Raising a lower bound a few operators at a time: 6 electrons in 6 orbitals of oxazole with its C2–H7 bond stretched to 2.35 Å

Oxazole (C₃H₃NO, SMILES c1cocn1, with its heavy atoms numbered from the left), with its C2–H7 bond stretched from 1.07 to 2.35 Å. Bond lengths in Å: C1–C2 1.36; C4–N 1.29. We keep 6 electrons in 6 delocalized RHF/6-31G orbitals, named by their main parts, and freeze the other 30. Filled in the mean field: 1 = π(C4–N) + π(C1–C2), 2 = σ(C2–H7), 3 = π(C4–N) − π(C1–C2). Empty: 4 = σ*(C2–H7), 5 = π*(C4–N) − π*(C1–C2), 6 = π*(C4–N) + π*(C1–C2).

Let a_p and b_p remove an up and a down electron from orbital p, and E_pq = a_p†a_q + b_p†b_q. Then H = Σ h_pq E_pq + ½ Σ (pq|rs) (E_pq E_rs − δ_qr E_ps) is defined by these rounded integrals, with h_pq = h_qp and (pq|rs) = (qp|rs) = (rs|pq). Any others are set to zero. That can drop small repulsion integrals, apart from their mean field, which we add to h. With that and the rounding, this H is only a model of the active space. Energies are in millihartree.
h11 = −1954, h22 = −1799, h33 = −1857, h44 = −1618, h55 = −1567, h66 = −1551, h13 = 95, h15 = 22, h16 = 37, h24 = −314, h35 = 125, h36 = −20, h56 = 107
(11|11) = 427, (11|22) = 192, (11|33) = 341, (11|44) = 192, (11|55) = 340, (11|66) = 411, (22|22) = 453, (22|33) = 268, (22|44) = 456, (22|55) = 253, (22|66) = 230, (33|33) = 368, (33|44) = 263, (33|55) = 359, (33|66) = 362, (44|44) = 493, (44|55) = 253, (44|66) = 228, (55|55) = 392, (55|66) = 356, (66|66) = 428
(13|13) = 84, (15|15) = 61, (16|16) = 85, (23|23) = 13, (24|24) = 180, (25|25) = 12, (26|26) = 8, (34|34) = 10, (35|35) = 82, (36|36) = 84, (45|45) = 10, (46|46) = 7, (56|56) = 97
(11|13) = 32, (11|15) = −52, (11|16) = −37, (11|24) = 53, (11|35) = 14, (11|36) = −60, (11|56) = 36, (22|13) = −53, (22|15) = 24, (22|24) = 33, (22|35) = −73, (22|36) = 46, (22|56) = −69, (33|13) = −20, (33|15) = 11, (33|24) = 93, (33|35) = −20, (33|36) = 13, (33|56) = −23, (44|13) = −50, (44|15) = 24, (44|24) = −7, (44|35) = −70, (44|36) = 46, (44|56) = −65, (55|13) = 13, (55|15) = 26, (55|24) = 87, (55|36) = 32, (55|56) = 12, (66|15) = −46, (66|16) = −19, (66|24) = 74, (66|36) = −52
(13|16) = −44, (13|24) = −26, (13|35) = 41, (13|56) = 85, (15|16) = 21, (15|24) = 14, (15|35) = 6, (15|36) = 66, (16|35) = 36, (16|56) = −38, (23|25) = −12, (23|26) = 10, (23|34) = 11, (23|45) = −11, (23|46) = 8, (24|35) = −41, (24|36) = 28, (24|56) = −37, (25|26) = −10, (25|34) = −10, (25|45) = 10, (25|46) = −8, (26|34) = 8, (26|45) = −8, (26|46) = 7, (34|45) = −9, (34|46) = 7, (35|36) = −16, (35|56) = 54, (45|46) = −8

E₀ is the lowest energy of this finite-basis H for 6 electrons with total spin 0. ⟨H⟩ is linear in the moments γ_pq = ⟨E_pq⟩ and Γ(pq|rs) = ⟨E_pq E_rs⟩ − δ_qr γ_ps, the spin-free one- and two-electron reduced density matrices (RDMs). As H is real, we can take the state to be real, with γ_pq = γ_qp and Γ(pq|rs) = Γ(rs|pq) = Γ(qp|sr). Minimizing ⟨H⟩ over all values of the moments that meet a chosen set of necessary conditions is a semidefinite program, and gives a lower bound (the variational 2-RDM method, or bootstrap).

Our operators are the excitations E_pq, the triplet excitations M_pq = √6 b_p†a_q, the singlet pairs S_pq = b_q a_p + b_p a_q, the triplet pairs T_pq = √6 a_q a_p, the hole pairs S† and T†, and c_p = √2 a_p and c†. The square roots only clear fractions. Averaging a state over all directions of its spin leaves γ and Γ unchanged, so we always do so, for trial states too. Then γ and Γ determine the averages of our operators' products. Normal ordering gives
⟨E_pq†E_rs⟩ = δ_pr γ_qs + Γ(qp|rs)
⟨M_pq†M_rs⟩ = 3δ_pr γ_qs − Γ(qp|rs) − 2Γ(qs|rp)
⟨S_pq†S_rs⟩ = Γ(pr|qs) + Γ(ps|qr)

The N-representability conditions that we impose are:
- Sum rules, two for the number of electrons and one for the total spin: Σ γ_pp = 6, Σ_r Γ(pq|rr) = 5γ_pq and Σ_r Γ(pr|rq) = −γ_pq.
- Box bounds: 0 ≤ γ_pp ≤ 2, 0 ≤ Γ(pp|qq) ≤ 4, and any other γ is within ±1 and Γ within ±2.
- ⟨A†A⟩ ≥ 0 for each single operator A above.
- The square O†O has ⟨O†O⟩ ≥ 0 for every real combination O of the operators in a chosen basis, so that their moment matrix ⟨A†B⟩ is positive semidefinite. It has a block for each type of operator, and the constant 1 counts as type E. Complete blocks give the P (S, T), Q (S†, T†) and G (E, M) conditions.

This H is small enough to diagonalize, so we do that first. To make a trial state, we take the main kets of the exact lowest state, and optimize and round their amplitudes. This trial state, which we don't normalize, gives an upper bound. In its kets, pq creates the singlet pair a_p†b_q† + a_q†b_p†, and pp creates a_p†b_p†.
ψ = 200|11 22 33⟩ − 78|11 33 44⟩ − 30|11 22 55⟩ + 19|13 22 56⟩ − 19|22 33 66⟩ − 17|11 22 66⟩ + 13|11 44 55⟩ − 10|22 33 55⟩ − 9|11 23 45⟩ − 7|11 24 33⟩ + 7|11 44 66⟩ − 7|13 44 56⟩ + 7|16 22 35⟩ + 7|33 44 66⟩ + 6|22 55 66⟩ + 5|11 22 56⟩ + 5|11 23 46⟩ − 5|22 33 56⟩ + 4|33 44 55⟩ − 3|11 44 56⟩ + 3|13 22 55⟩ + 3|15 22 33⟩ − 3|16 35 44⟩ − 3|44 55 66⟩ + 2|33 44 56⟩ − |15 24 33⟩ + |23 45 66⟩
Its energy is U ≈ −7090.438, and its correlation energy, counted from its first ket, is 128. The orbitals hold 1.95, 1.73, 1.91, 0.27, 0.08 and 0.06 electrons. By the gap we mean U minus the lower bound, and by a gain or loss a rise or fall of the lower bound. We also solve with complete blocks beforehand, and use that bound and E₀ to judge our progress and decide when to stop.

We start from 36 operators, and add 25 by a quick search that, after each solve, takes the candidate with the highest estimated gain per operator. That gives this basis:
Complete blocks: S†, T†
Block E: 1, E11, E13, E15, E22, E24, E35, E36, E42, E44, E53, E55, E56, E63, E65
Block S: S13, S15, S16, S26, S36, S44, S45, S55, S56, S66
The bound is then −7160.1.

At each step we look for single operators or small groups that would rule out the current minimizer, and shortlist them, mainly by cheap estimates that use ψ. We try each candidate by solving again, and keep the one that raises the bound most per operator. Those that we show or work through are picked afterwards: the winner, and a sample that favours large gains and violations. Choices are made before rounding, and ties or very near ties are broken arbitrarily. Gains, losses and computed bounds follow from the rounded gaps, so a very small gain or loss shows as zero. Moments, matrix entries, weights and other diagnostics are each rounded from unrounded values, so they can disagree in the last digits, or show as zero when small. Numbers are computed in floating point unless they are called proved. Proved bounds are rounded outwards, and the windows between them come from the printed numbers, as do percentages. By the minimizer we mean the optimal moments, taken near their analytic centre if they aren't unique.

The dual solution is a certificate: it writes ⟨H⟩ as the bound plus nonnegative terms, such as weighted squares. A term's slack is its value in ψ, so the slacks add up to the gap and show where the bound, or ψ, falls short. In a tight certificate, an operator's square can therefore have a large weight only if the operator nearly annihilates ψ. A certificate's split into squares isn't unique, so squares that we quote in different places can come from different splits. If a square averages to −v at the minimizer, forcing it up to zero should raise the bound by about kv²/2, where k is its stiffness. A new operator often gains more than that, since it allows other squares too. One extra solve gives the stiffness of every square: 1/k = gᵀ(∇²Φ)⁻¹g, where g is the gradient of that average with respect to the independent moments, and Φ = −μ Σ log det is the interior-point solver's barrier, summed over the blocks and scalar inequalities, at the central path's point with μ = gap/200.

Step 1. The gap is 69.7. We try 22 candidates, and show 10.
Slack in each block or other part of the certificate, leaving out any that rounds to zero: single operators 3, E 19, S 6, S† 37, T† 5.
Terms with most slack, taking at most one from each block: the square of S25† − 0.68 S23† − 0.54 S34† − 0.39 S46† + … with weight 21 has 12; the square of E15 + 0.79 E36 + 0.39 E63 − 0.53 + … with weight 75 has 10.
(a) The minimizer has Γ(16|16) = −0.39 (−0.18 in ψ; coefficient 85 in ⟨H⟩, counting every term with this moment), Γ(11|11) = 1.87 and Γ(66|66) = 0.021. For O = S66 + 0.2 S11,
⟨O†O⟩ = 2Γ(66|66) + 0.08Γ(11|11) + 0.8Γ(16|16) = 0.042 + 0.150 − 0.312 = −0.120, against 0.070 in ψ.
Adding S11 would give the enlarged matrix the lowest eigenvalue −0.20, whose eigenvector's square has stiffness 250, which suggests a gain of 5.0. It gains 8.4.
(b) The minimizer has Γ(26|54) = 0.57 (0.00 in ψ; coefficient −16 in ⟨H⟩), Γ(22|55) = 0.18, Γ(24|56) = 0.00, Γ(25|52) = −0.12, Γ(44|66) = 0.16 and Γ(46|64) = 0.04. For O = S25 − 0.9 S46,
⟨O†O⟩ = [Γ(22|55) + Γ(25|52)] + 0.81[Γ(44|66) + Γ(46|64)] − 1.8[Γ(24|56) + Γ(26|54)] = 0.06 + 0.16 − 1.03 = −0.81, against 0.080 in ψ.
Adding S25 and S46 would give eigenvalue −0.51 and stiffness 94, so we expect 12. They gain 7.6, and separately they gain 0.4 and 0.0.
(c) The minimizer has Γ(15|36) = −0.44 (−0.25 in ψ; coefficient 132 in ⟨H⟩), γ11 = 1.87, γ33 = 1.84, γ66 = 0.120, Γ(15|51) = 0.01, Γ(15|63) = 0.07, Γ(36|36) = −0.26 and Γ(36|63) = −0.035. For O = E36 + 0.2 E51 + 0.1 E63,
⟨O†O⟩ = [γ66 + Γ(36|63)] + 0.04[γ11 + Γ(15|51)] + 0.01[γ33 + Γ(36|63)] + 0.4Γ(15|36) + 0.2Γ(36|36) + 0.04Γ(15|63) = 0.085 + 0.075 + 0.018 − 0.176 − 0.052 + 0.003 = −0.047, against 0.014 in ψ.
Adding E51 would give eigenvalue −0.11 and stiffness 970, so we expect 5.9. It gains 8.9.
Gains from other candidates: E33 → 6.2; M24, M42 and M65 → 5.5; M24 and M65 → 4.2; S22 → 1.5; S23 → 0.2; S24 → 2.7; S46 → 0.0.
We keep E51. To see why E36 and E51 go together, note that E36|13 22 56⟩ = −E51|11 22 33⟩ and E36|16 22 35⟩ = −E51|11 22 33⟩. In ψ, |13 22 56⟩, |16 22 35⟩ and |11 22 33⟩ have amplitudes 19, 7 and 200, so they cancel in E36 + 0.13 E51. Its square averages to 0.017 in ψ, against 0.049 for E36 alone.

Step 2. The gap is 60.8. We try 22 candidates, and show 12.
(a) The minimizer has Γ(26|54) = 0.60 (0.00 in ψ; coefficient −16 in ⟨H⟩). For A = M24, B = M65 and C = M42,
⟨A†A⟩ = 3γ44 − 2Γ(22|44) − Γ(24|42) = 0.75
⟨A†B⟩ = −Γ(24|56) − 2Γ(26|54) = −1.20, ⟨B†B⟩ = 3γ55 − 2Γ(55|66) − Γ(56|65) = 0.03
⟨A†C⟩ = −3Γ(24|24) = 1.97, ⟨B†C⟩ = −Γ(24|65) − 2Γ(25|64) = −0.11, ⟨C†C⟩ = 3γ22 − 2Γ(22|44) − Γ(24|42) = 4.94
So O = A + B − 0.3C has ⟨O†O⟩ = −2.3, against 0.23 in ψ.
Adding M24, M42 and M65 would give eigenvalue −1.1 and stiffness 11, so we expect 6.7. They gain 5.5.
(b) The minimizer has Γ(55|66) = 0.189 (0.03 in ψ), γ44 = 0.32, γ55 = 0.13, γ66 = 0.114, Γ(44|44) = 0.24, Γ(44|55) = 0.09, Γ(44|66) = 0.19, Γ(55|55) = 0.02 and Γ(66|66) = 0.023. For O = E66 − 0.9 E55 − 0.2 E44,
⟨O†O⟩ = [γ66 + Γ(66|66)] + 0.81[γ55 + Γ(55|55)] + 0.04[γ44 + Γ(44|44)] − 1.8Γ(55|66) − 0.4Γ(44|66) + 0.36Γ(44|55) = 0.137 + 0.122 + 0.022 − 0.340 − 0.076 + 0.032 = −0.103, against 0.17 in ψ.
Adding E66 would give eigenvalue −0.13 and stiffness 220, so we expect 1.9. It gains 6.0.
(c) The minimizer has Γ(16|16) = −0.37 (−0.18 in ψ; coefficient 85 in ⟨H⟩) and Γ(11|11) = 1.90. For O = S66 + 0.2 S11,
⟨O†O⟩ = 2Γ(66|66) + 0.08Γ(11|11) + 0.8Γ(16|16) = 0.046 + 0.152 − 0.296 = −0.098, against 0.070 in ψ.
Adding S11 would give eigenvalue −0.15 and stiffness 340, so we expect 3.8. It gains 6.9.
Gains from other candidates: E33 → 6.0; E61 → 1.3; M24 and M65 → 3.9; M26 and M45 → 3.8; S22 → 1.9; S25 → 0.7; S25 and S46 → 7.5; S34 → 0.3; S46 → 0.3.
We keep S11, which takes a singlet pair from π(C4–N) + π(C1–C2). Note that S66|22 33 66⟩ = S11|11 22 33⟩. These kets have amplitudes −19 and 200 in ψ, so they cancel in S66 + 0.095 S11. Its square averages to 0.029 in ψ, against 0.064 for S66 alone. The new certificate has S11 in the square of S66 + 0.73 S56 − 0.68 S36 + 0.21 S11 + …, with weight 35, and its cross terms with S11 supply 29 of the coefficient 85 of Γ(16|16) in ⟨H⟩.

Step 3. The gap is 53.9. We try 21 candidates, and show 8.
(a) The minimizer has Γ(26|54) = 0.58 (0.00 in ψ; coefficient −16 in ⟨H⟩), γ44 = 0.31, γ55 = 0.11, Γ(22|44) = 0.09, Γ(24|42) = 0.00, Γ(24|56) = 0.00, Γ(55|66) = 0.19 and Γ(56|65) = −0.05. For O = M65 + 0.7 M24,
⟨O†O⟩ = [3γ55 − 2Γ(55|66) − Γ(56|65)] + 0.49[3γ44 − 2Γ(22|44) − Γ(24|42)] − 1.4[Γ(24|56) + 2Γ(26|54)] = 0.00 + 0.37 − 1.62 = −1.25, against 0.56 in ψ.
Adding M24 and M65 would give eigenvalue −0.84 and stiffness 14, so we expect 4.9. They gain 3.9.
(b) The minimizer has Γ(36|36) = −0.36 (−0.16 in ψ; coefficient 84 in ⟨H⟩), Γ(35|35) = −0.38 (−0.29 in ψ; coefficient 82 in ⟨H⟩), Γ(55|55) = 0.026 (0.050 in ψ), Γ(33|33) = 1.81, Γ(56|56) = 0.03 and Γ(66|66) = 0.06. For O = S55 + 0.6 S66 + 0.3 S33,
⟨O†O⟩ = 2Γ(55|55) + 0.72Γ(66|66) + 0.18Γ(33|33) + 2.4Γ(56|56) + 1.2Γ(35|35) + 0.72Γ(36|36) = 0.05 + 0.04 + 0.33 + 0.07 − 0.46 − 0.26 = −0.23, against 0.079 in ψ.
Adding S33 would give eigenvalue −0.25 and stiffness 170, so we expect 5.3. It gains 6.6.
(c) The minimizer has γ66 = 0.11, Γ(26|62) = 0.00 and Γ(45|54) = 0.08. For O = E26 − 0.9 E45,
⟨O†O⟩ = [γ66 + Γ(26|62)] + 0.81[γ55 + Γ(45|54)] − 1.8Γ(26|54) = 0.11 + 0.15 − 1.04 = −0.78, against 0.073 in ψ.
Adding E26 and E45 would give eigenvalue −0.43 and stiffness 34, so we expect 3.1. They gain 3.6, though neither helps alone.
Gains from other candidates: E16 → 1.8; M24, M42 and M65 → 5.9; M24, M55 and M65 → 4.7; S25 and S46 → 7.7; S46 → 0.4.
We keep S33, which takes a singlet pair from π(C4–N) − π(C1–C2). Note that S55|11 22 55⟩ = S33|11 22 33⟩. These kets have amplitudes −30 and 200 in ψ, so they cancel in S55 + 0.15 S33. Its square averages to 0.012 in ψ, against 0.10 for S55 alone. The new certificate has S33 in the square of S66 + 0.74 S55 + 0.26 S56 + 0.23 S33 + …, with weight 28, and its cross terms with S33 supply 25 of the coefficient 84 of Γ(36|36) in ⟨H⟩.

Step 4. The gap is 47.3. We try 19 candidates, and show 10.
Terms with most slack: the square of S25† − 0.71 S23† − 0.58 S34† − 0.4 S46† + … with weight 21 has 12; the square of E13 + 0.9 E35 + 0.81 E56 − 0.75 E24 + … with weight 58 has 5.
(a) The minimizer has Γ(25|45) = −0.15 (0.00 in ψ; coefficient 20 in ⟨H⟩), Γ(26|45) = 0.14 (0.00 in ψ; coefficient −16 in ⟨H⟩), Γ(25|46) = 0.14 (0.00 in ψ; coefficient −16 in ⟨H⟩), Γ(22|44) = 0.11, Γ(24|42) = 0.01, Γ(55|55) = 0.07, Γ(55|56) = 0.00, Γ(55|66) = 0.18 and Γ(56|65) = −0.05. For O = S24 + 0.7 S55 − 0.7 S56,
⟨O†O⟩ = [Γ(22|44) + Γ(24|42)] + 0.98Γ(55|55) + 0.49[Γ(55|66) + Γ(56|65)] + 2.8Γ(25|45) − 1.4[Γ(25|46) + Γ(26|45)] − 1.96Γ(55|56) = 0.12 + 0.07 + 0.06 − 0.42 − 0.39 + 0.00 = −0.56, against 0.085 in ψ.
Adding S24 would give eigenvalue −0.37 and stiffness 78, so we expect 5.3. It gains 4.0.
(b) The minimizer has Γ(26|54) = 0.52 (0.00 in ψ; coefficient −16 in ⟨H⟩). For A = M65 and B = M24,
⟨A†A⟩ = 3γ55 − 2Γ(55|66) − Γ(56|65) = 0
⟨A†B⟩ = −Γ(24|56) − 2Γ(26|54) = −1.05, ⟨B†B⟩ = 3γ44 − 2Γ(22|44) − Γ(24|42) = 0.72
So O = A + 0.7B has ⟨O†O⟩ = −1.1, against 0.56 in ψ.
Adding M24 and M65 would give eigenvalue −0.75 and stiffness 15, so we expect 4.2. They gain 3.7.
Gains from other candidates: E16 → 1.4; E26 and E45 → 3.6; E31 → 3.9; M24, M42 and M65 → 5.9; S22 → 1.7; S25 and S46 → 7.6; S35 → 2.1; S46 → 0.0.
We keep S24, which takes a singlet pair from σ(C2–H7) and σ*(C2–H7). Note that S24|11 24 33⟩ = S44|11 33 44⟩. These kets have amplitudes −7 and −78 in ψ, so they cancel in S24 − 0.09 S44. Its square averages to 0.0047 in ψ, against 0.0084 for S24 alone. The new certificate has S24 in the square of S56 − 0.74 S15 − 0.58 S55 − 0.48 S24 + …, with weight 14, and its cross terms with S24 supply 15 of the coefficient 20 of Γ(25|45) in ⟨H⟩.

Step 5. The gap is 43.3. We try 18 candidates, and show 10.
Slack by part: single operators 1.4, E 8.4, S 5.2, S† 23.4, T† 4.9.
The off-diagonal moments that lower the minimizer's energy most, relative to ψ, are Γ(24|33) = −0.14 (−0.07 in ψ; coefficient 186 in ⟨H⟩), Γ(16|16) = −0.31 (−0.18 in ψ; coefficient 85 in ⟨H⟩) and Γ(26|54) = 0.60 (0.00 in ψ; coefficient −16 in ⟨H⟩).
add | lowest eigenvector of the enlarged matrix | eigenvalue −v | eigenvector's square in ψ | k | kv²/2 | gain
E26, E45 | 0.7 E26 − 0.7 E45 | −0.49 | 0.043 | 36 | 4.3 | 4.4
E31 | 0.5 E31 − 0.5 E24 + 0.5 E35 + 0.3 E36 + … | −0.067 | 0.022 | 510 | 1.1 | 3.7
E33 | 0.6 E24 + 0.5 E33 + 0.3 E55 − 0.3 E15 + … | −0.072 | 0.017 | 230 | 0.6 | 2.9
E66 | 0.6 E66 − 0.5 E24 − 0.4 E55 − 0.2 E42 + … | −0.083 | 0.057 | 140 | 0.5 | 2.9
M24, M42, M65 | 0.7 M65 + 0.7 M24 − 0.2 M42 | −1.1 | 0.11 | 13 | 7.9 | 5.3
M24, M65 | 0.8 M65 + 0.6 M24 | −0.85 | 0.38 | 15 | 5.4 | 4.3
S22 | 0.6 S44 + 0.5 S55 − 0.4 S56 + 0.3 S22 + … | −0.18 | 0.015 | 110 | 1.8 | 2.6
S25 | 0.7 S25 + 0.6 S45 − 0.3 S26 | −0.20 | 0.050 | 29 | 0.6 | 0.6
S25, S46 | 0.7 S25 − 0.7 S46 + 0.2 S45 + 0.06 S26 | −0.59 | 0.045 | 100 | 17 | 7.6
S46 | 0.8 S26 − 0.6 S46 − 0.1 S45 | −0.12 | 0.035 | 22 | 0.2 | 0.2
We keep S25 and S46.

Step 6. The gap is 35.7. We try 16 candidates, and show 7.
add | eigenvector | −v | in ψ | k | kv²/2 | gain
E16 | 0.7 E16 − 0.4 E56 + 0.3 E65 + 0.3 E44 + … | −0.049 | 0.055 | 98 | 0.1 | 0.8
E31 | 0.6 E24 − 0.5 E31 − 0.5 E35 − 0.3 E56 + … | −0.075 | 0.020 | 530 | 1.5 | 4.3
E66 | 0.6 E24 − 0.6 E66 + 0.4 E55 + 0.3 E42 + … | −0.10 | 0.040 | 140 | 0.7 | 2.9
M56, M65 | 0.8 M56 + 0.6 M65 | −0.13 | 0.034 | 99 | 0.8 | 2.1
S22 | 0.7 S44 + 0.5 S55 − 0.3 S56 + 0.3 S22 + … | −0.19 | 0.013 | 91 | 1.6 | 2.6
S23 | 0.7 S46 − 0.6 S45 − 0.3 S25 + 0.3 S23 + … | −0.10 | 0.063 | 250 | 1.3 | 1.7
S35 | 0.8 S35 − 0.5 S44 + 0.2 S15 + 0.1 S24 + … | −0.22 | 0.14 | 33 | 0.8 | 2.4
We keep E31, which moves an electron from π(C4–N) + π(C1–C2) to π(C4–N) − π(C1–C2). The new certificate has E31 in the square of E35 + 0.74 E13 − 0.64 E24 + 0.33 E31 + 0.92 + …, with weight 62, and its cross terms with E31 supply −26 of the coefficient −52 of Γ(13|24) in ⟨H⟩.

Step 7. The gap is 31.4. We try 16 candidates, and show 11.
Terms with most slack: the square of S23† + 0.6 S34† − 0.24 S25† − 0.24 S45† + … with weight 36 has 4.3; the square of E24 − 0.7 E56 − 0.68 E35 − 0.66 E13 + … with weight 63 has 2.2; the square of T23† − 0.94 T34† − 0.24 T26† + 0.2 T25† + … with weight 8.0 has 2.1.
(a) The minimizer has Γ(22|66) = 0.033 (0.11 in ψ), Γ(16|42) = −0.088 (0.00 in ψ; coefficient 0 in ⟨H⟩), Γ(11|44) = 0.54, Γ(12|46) = −0.012, Γ(14|41) = −0.25 and Γ(26|62) = −0.023. For O = S26 + 0.3 S14,
⟨O†O⟩ = [Γ(22|66) + Γ(26|62)] + 0.09[Γ(11|44) + Γ(14|41)] + 0.6[Γ(12|46) + Γ(16|42)] = 0.010 + 0.026 − 0.060 = −0.024, against 0.083 in ψ.
Adding S14 would give eigenvalue −0.038 and stiffness 65, so we expect less than 0.1. It gains 0.0.
(b) The minimizer has Γ(34|54) = 0.18 (0.00 in ψ; coefficient −18 in ⟨H⟩), γ44 = 0.31, γ55 = 0.12, Γ(33|44) = 0.47, Γ(34|43) = −0.25, Γ(44|55) = 0.10 and Γ(45|54) = 0.04. For O = M45 + 0.9 M34,
⟨O†O⟩ = [3γ55 − 2Γ(44|55) − Γ(45|54)] + 0.81[3γ44 − 2Γ(33|44) − Γ(34|43)] − 5.4Γ(34|54) = 0.12 + 0.19 − 0.97 = −0.66, against 0.24 in ψ.
Adding M34 and M45 would give eigenvalue −0.36 and stiffness 8.7, so we expect 0.6. They gain 0.6.
(c) The minimizer has Γ(55|66) = 0.15 (0.03 in ψ). For A = M56 and B = M65,
⟨A†A⟩ = 3γ66 − 2Γ(55|66) − Γ(56|65) = 0
⟨A†B⟩ = −3Γ(56|56) = −0.16, ⟨B†B⟩ = 3γ55 − 2Γ(55|66) − Γ(56|65) = 0.09
So O = A + 0.8B has ⟨O†O⟩ = −0.20, against 0.056 in ψ.
Adding M56 and M65 would give eigenvalue −0.12 and stiffness 140, so we expect 1.0. They gain 1.5.
Gains from other candidates: E33 → 2.7; E66 → 2.7; M22 and M33 → 0.9; S22 → 2.3; S22 and S35 → 4.7; S23 → 1.9; S34 → 0.7; S35 → 2.2.
We keep E33, which counts the electrons in π(C4–N) − π(C1–C2). The new certificate has E33 in the square of E36 + 0.63 E24 + 0.43 E33 − 1.34 + …, with weight 38.

Step 8. The gap is 28.73. We try 14 candidates.
Slack by part: single operators 1.9, E 5.7, S 5.7, S† 13.9, T† 1.5.
Off the diagonal, the energy is lowered most by Γ(16|16) = −0.33 (−0.18 in ψ; coefficient 85 in ⟨H⟩), Γ(44|56) = 0.05 (−0.01 in ψ; coefficient −130 in ⟨H⟩) and Γ(16|35) = −0.14 (−0.04 in ψ; coefficient 72 in ⟨H⟩).
As a check, we then solve for each operator not yet in block E, with these gains: E12 → 0.00; E14 → 0.00; E16 → 0.44; E21 → 0.00; E23 → 0.00; E25 → 0.00; E26 → 0.00; E32 → 0.00; E34 → 0.00; E41 → 0.00; E43 → 0.00; E45 → 0.00; E46 → 0.00; E52 → 0.00; E54 → 0.00; E61 → 0.38; E62 → 0.00; E64 → 0.00; E66 → 0.00.
And for each not yet in block S: S12 → 0.01; S14 → 0.05; S22 → 2.05; S23 → 2.19; S34 → 0.76; S35 → 2.09.
The best of these is also the best of our candidates. We keep S23, which takes a singlet pair from σ(C2–H7) and π(C4–N) − π(C1–C2). The new certificate has S23 in the square of S46 − 0.91 S45 − 0.68 S25 + 0.35 S23 + …, with weight 13, and its cross terms with S23 supply 8.8 of the coefficient 16 of Γ(26|34) in ⟨H⟩.

Step 9. The gap is 26.54. We try 13 candidates, and show 8.
add | eigenvector | −v | in ψ | k | kv²/2 | gain
E34, E45, E52 | 0.8 E34 − 0.6 E45 − 0.1 E52 | −0.10 | 0.044 | 100 | 0.50 | 0.47
M34, M45 | 0.7 M45 + 0.7 M34 | −0.37 | 0.13 | 12 | 0.82 | 0.77
M44, M56, M65 | 0.7 M56 + 0.6 M65 − 0.4 M44 | −0.21 | 0.022 | 35 | 0.77 | 2.32
M56, M65 | 0.8 M56 + 0.6 M65 | −0.11 | 0.034 | 210 | 1.3 | 1.80
S14 | 0.9 S26 + 0.3 S14 + 0.3 S25 − 0.2 S45 + … | −0.012 | 0.077 | 68 | <0.01 | 0.01
S22 | 0.7 S44 + 0.5 S55 − 0.4 S56 + 0.3 S22 + … | −0.14 | 0.008 | 120 | 1.2 | 2.19
S22, S35 | 0.7 S44 − 0.6 S35 + 0.2 S22 + 0.2 S55 + … | −0.31 | 0.012 | 59 | 2.8 | 4.47
S35 | 0.9 S35 − 0.5 S44 + 0.1 S15 + 0.1 S66 + … | −0.19 | 0.12 | 53 | 1.0 | 2.29
We keep S35. Since S35 takes an electron from the nearly empty orbital 5, it nearly annihilates ψ, and its square averages to only 0.011 there. The new certificate has S35 in the square of S35 + 0.68 S16 + 0.6 S15 + 0.42 S56 + …, with weight 45.

Step 10. The gap is 24.25. We try 14 candidates, and show 8.
(a) The minimizer has Γ(25|25) = −0.09 (0.00 in ψ; coefficient 12 in ⟨H⟩), Γ(45|45) = −0.021 (0.000 in ψ; coefficient 10 in ⟨H⟩), Γ(34|34) = −0.06 (0.00 in ψ; coefficient 10 in ⟨H⟩), Γ(22|22) = 1.72, Γ(23|23) = 0.05, Γ(24|24) = −0.66, Γ(33|33) = 1.82, Γ(35|35) = −0.31, Γ(44|44) = 0.262 and Γ(55|55) = 0.064. For O = S44 + S55 + 0.4 S22 + 0.2 S33,
⟨O†O⟩ = 2Γ(44|44) + 2Γ(55|55) + 0.32Γ(22|22) + 0.08Γ(33|33) + 4Γ(45|45) + 1.6Γ(24|24) + 0.8Γ(34|34) + 1.6Γ(25|25) + 0.8Γ(35|35) + 0.32Γ(23|23) = 1.35 (diagonal) − 1.56 (cross terms) = −0.21, against 0.022 in ψ.
Adding S22 would give eigenvalue −0.17 and stiffness 88, so we expect 1.3. It gains 2.18.
(b) The minimizer has Γ(25|62) = 0.10 (0.00 in ψ; coefficient −20 in ⟨H⟩) and Γ(25|34) = 0.21 (0.08 in ψ; coefficient −20 in ⟨H⟩). For A = E25, B = E26 and C = E43,
⟨A†A⟩ = γ55 + Γ(25|52) = 0
⟨A†B⟩ = γ56 + Γ(25|62) = 0.09, ⟨B†B⟩ = γ66 + Γ(26|62) = 0.06
⟨A†C⟩ = Γ(25|34) = 0.21, ⟨B†C⟩ = Γ(26|34) = −0.12, ⟨C†C⟩ = γ33 + Γ(34|43) = 1.61
So O = A − 0.7B − 0.2C has ⟨O†O⟩ = −0.15, against 0.046 in ψ.
Adding E25, E26 and E43 would give eigenvalue −0.10 and stiffness 79, so we expect 0.40. They gain 0.33, though none of them helps alone.
Gains from other candidates: E16 → 0.42; E25 and E26 → 0.19; M16, M53 and M61 → 1.09; M22 and M56 → 0.34; M22, M56 and M65 → 1.49; M56 and M65 → 1.12.
We keep S22, which takes a singlet pair from σ(C2–H7). Note that S44|11 33 44⟩ = S22|11 22 33⟩. These kets have amplitudes −78 and 200 in ψ, so they cancel in S44 + 0.39 S22. Its square averages to 0.0009 in ψ, against 0.52 for S44 alone. The new certificate has S22 in the square of S44 − 0.61 S56 + 0.42 S22 + 0.26 S66 + …, with weight 16, and its cross terms with S22 supply 7.1 of the coefficient 8 of Γ(26|26) in ⟨H⟩.

Step 11. The gap is 22.07. We try 13 candidates, and show 9.
Terms with most slack: the square of S34† + 0.53 S23† − 0.46 S25† + 0.34 S26† + … with weight 23 has 2.9; the square of E56 − 0.68 E22 + 0.68 E13 + 1.25 + … with weight 43 has 2.0.
(a) The minimizer has Γ(16|42) = −0.060 (0.00 in ψ; coefficient 0 in ⟨H⟩), γ22 = 1.72, γ44 = 0.299, γ66 = 0.075, Γ(16|24) = 0.009, Γ(16|61) = −0.025, Γ(24|24) = −0.665 and Γ(24|42) = −0.020. For O = E24 + 0.8 E16 + 0.4 E42,
⟨O†O⟩ = [γ44 + Γ(24|42)] + 0.64[γ66 + Γ(16|61)] + 0.16[γ22 + Γ(24|42)] + 1.6Γ(16|42) + 0.8Γ(24|24) + 0.64Γ(16|24) = 0.279 + 0.032 + 0.272 − 0.096 − 0.532 + 0.006 = −0.039, against 0.021 in ψ.
Adding E16 would give eigenvalue −0.033 and stiffness 8.9, so we expect less than 0.01. It gains 0.38.
(b) The minimizer has Γ(55|66) = 0.130 (0.03 in ψ), γ55 = 0.10, Γ(56|56) = 0.041 and Γ(56|65) = −0.04. For O = M56 + 0.7 M65,
⟨O†O⟩ = [3γ66 − 2Γ(55|66) − Γ(56|65)] + 0.49[3γ55 − 2Γ(55|66) − Γ(56|65)] − 4.2Γ(56|56) = 0.005 + 0.039 − 0.172 = −0.128, against 0.050 in ψ.
Adding M56 and M65 would give eigenvalue −0.088 and stiffness 250, so we expect 1.0. They gain 1.21.
(c) The minimizer has Γ(25|62) = 0.10 (0.00 in ψ; coefficient −20 in ⟨H⟩) and Γ(23|54) = 0.18 (0.08 in ψ; coefficient −22 in ⟨H⟩). For A = S26, B = S25 and C = S34,
⟨A†A⟩ = Γ(22|66) + Γ(26|62) = 0.01
⟨A†B⟩ = Γ(22|56) + Γ(25|62) = 0.021, ⟨B†B⟩ = Γ(22|55) + Γ(25|52) = 0.04
⟨A†C⟩ = Γ(23|64) + Γ(24|63) = −0.06, ⟨B†C⟩ = Γ(23|54) + Γ(24|53) = 0.10, ⟨C†C⟩ = Γ(33|44) + Γ(34|43) = 0.25
So O = A − 0.9B + 0.5C has ⟨O†O⟩ = −0.083, against 0.12 in ψ.
Adding S34 would give eigenvalue −0.047 and stiffness 1100, so we expect 1.2. It gains 1.19.
Gains from other candidates: E25, E26 and E43 → 0.35; M22 and M56 → 0.32; M22, M56 and M65 → 1.55; M44, M56 and M65 → 1.71; S14 → 0.00; T16 and T35 → 0.52.
We keep S34, which takes a singlet pair from π(C4–N) − π(C1–C2) and σ*(C2–H7). The new certificate has S34 in the square of S25 − 0.89 S26 − 0.38 S34 + 0.28 S45 + …, with weight 19, and its cross terms with S34 supply 13 of the coefficient 16 of Γ(23|64) in ⟨H⟩.

Step 12. The gap is 20.88. We try 28 candidates, and show 5.
Off the diagonal, the energy is lowered most by Γ(16|16) = −0.32 (−0.18 in ψ; coefficient 85 in ⟨H⟩), Γ(15|36) = −0.32 (−0.25 in ψ; coefficient 132 in ⟨H⟩) and Γ(44|56) = 0.06 (−0.01 in ψ; coefficient −130 in ⟨H⟩).
Gains from some candidates: E21, E25 and E26 → 0.17; M22, M56 and M65 → 1.21; M44, M56 and M65 → 1.46; S14 → 0.01; T15 and T36 → 0.56.
A larger group can help where its members can't. So when progress is slow, we may also add many of a block's operators at once, and repeatedly drop those that the certificate needs least. Of the groups along the way that are small enough for one step (never over 14) and keep over 15% of the gain that the pruning starts with, we take the one that gains most per operator. Blocks that are hardly violated or lack fewer than four operators are left out. A dash means that the operators added gain too little to be worth pruning, or that pruning left no such group.
block | lowest eigenvalue if complete | missing operators | gain from all | group left by pruning | its gain | per operator
E | −0.18 | 19 | 2.36 | E16, E61 | 1.24 | 0.62
M | −0.39 | 36 | 7.42 | M16, M35, M53, M56, M61, M65 | 3.91 | 0.65
T | −0.12 | 15 | 1.75 | T15, T16, T36 | 1.46 | 0.49
We keep M16, M35, M53, M56, M61 and M65.

With 18 operators added, the bound is −7107.41 and the gap is 16.97. We stop here to keep the program small.

To judge what completing one block would gain, we can add up kv²/2 over the negative eigenvectors that it would have at the last minimizer:
block | lowest eigenvalue | Σ kv²/2 | gain
E | −0.17 | 0.89 | 1.89
M | −0.38 | 1.7 | 3.51
S | −0.019 | 0.03 | 0.04
T | −0.080 | 0.59 | 0.88
Completing every block, which gives all of P, Q and G, would leave a gap of 10.46. Adding the T1 and T2 conditions as well, ⟨O†O + OO†⟩ ≥ 0 for every cubic O, would leave 1.722.

To see which of the first 11 choices still matter, we take each out of the final basis in turn:
operators | gain when added | loss if removed now
E51 | 8.9 | 7.20
S11 | 6.9 | 8.22
S33 | 6.6 | 10.44
S24 | 4.0 | 2.88
S25, S46 | 7.6 | 10.01
E31 | 4.3 | 4.10
E33 | 2.7 | 2.98
S23 | 2.19 | 2.95
S35 | 2.29 | 1.38
S22 | 2.18 | 2.25
S34 | 1.19 | 0.93

Call an orbital full if it holds over 1.5 electrons in ψ, empty if under 0.5, and otherwise half-full. This is what the bound loses when a whole class of operators is taken out of the basis, leaving aside the constant and any linear operators:
block | takes electrons from | puts them into | operators | loss
E | full | full | 5 | 252.4
E | empty | full | 4 | 191.9
E | full | empty | 4 | 144.6
E | empty | empty | 4 | 309
M | empty | full | 2 | 2.93
M | full | empty | 2 | 2.94
M | empty | empty | 2 | 1.18
S | full, full | – | 5 | 19.7
S | empty, full | – | 8 | 33.1
S | empty, empty | – | 6 | 54.6
S† | – | full, full | 6 | 66.6
S† | – | empty, full | 9 | 57.4
S† | – | empty, empty | 6 | 9.90
T† | – | full, full | 3 | 0.06
T† | – | empty, full | 9 | 5.19
T† | – | empty, empty | 3 | 0.05

The sum-of-squares certificate for the conditions that we chose, rounded to rational numbers and verified in exact arithmetic, proves E₀ ≥ −7107.41. These are some of its main squares:
weight | operator | slack
162 | E24 + 0.4 E42 − 0.38 E44 + 0.67 + … | 1.1
113 | S56 − 0.23 S16 + 0.18 S13 + 0.14 S35 + … | 0.7
108 | E44 + 0.97 E22 − 0.62 E35 − 2.24 + … | 0.7
49 | S66 + 0.59 S55 − 0.41 S36 − 0.26 S15 + … | 0.9
43 | E36 + 0.72 E15 + 0.46 E56 + 0.45 E13 + … | 0.8
18 | S44 + 0.38 S22 − 0.2 S24 − 0.14 S35 + … | 0.1
Since S56 takes an electron from the nearly empty orbital 6, it nearly annihilates ψ, and its square averages to only 0.050 there.

With the trial state, we have proved −7107.41 ≤ E₀ ≤ −7090.43, a window of 16.98, or 13% of ψ's correlation energy. Our earlier diagonalization gave E₀ ≈ −7091.85, so the lower bound is off by 15.56 and the upper by 1.42.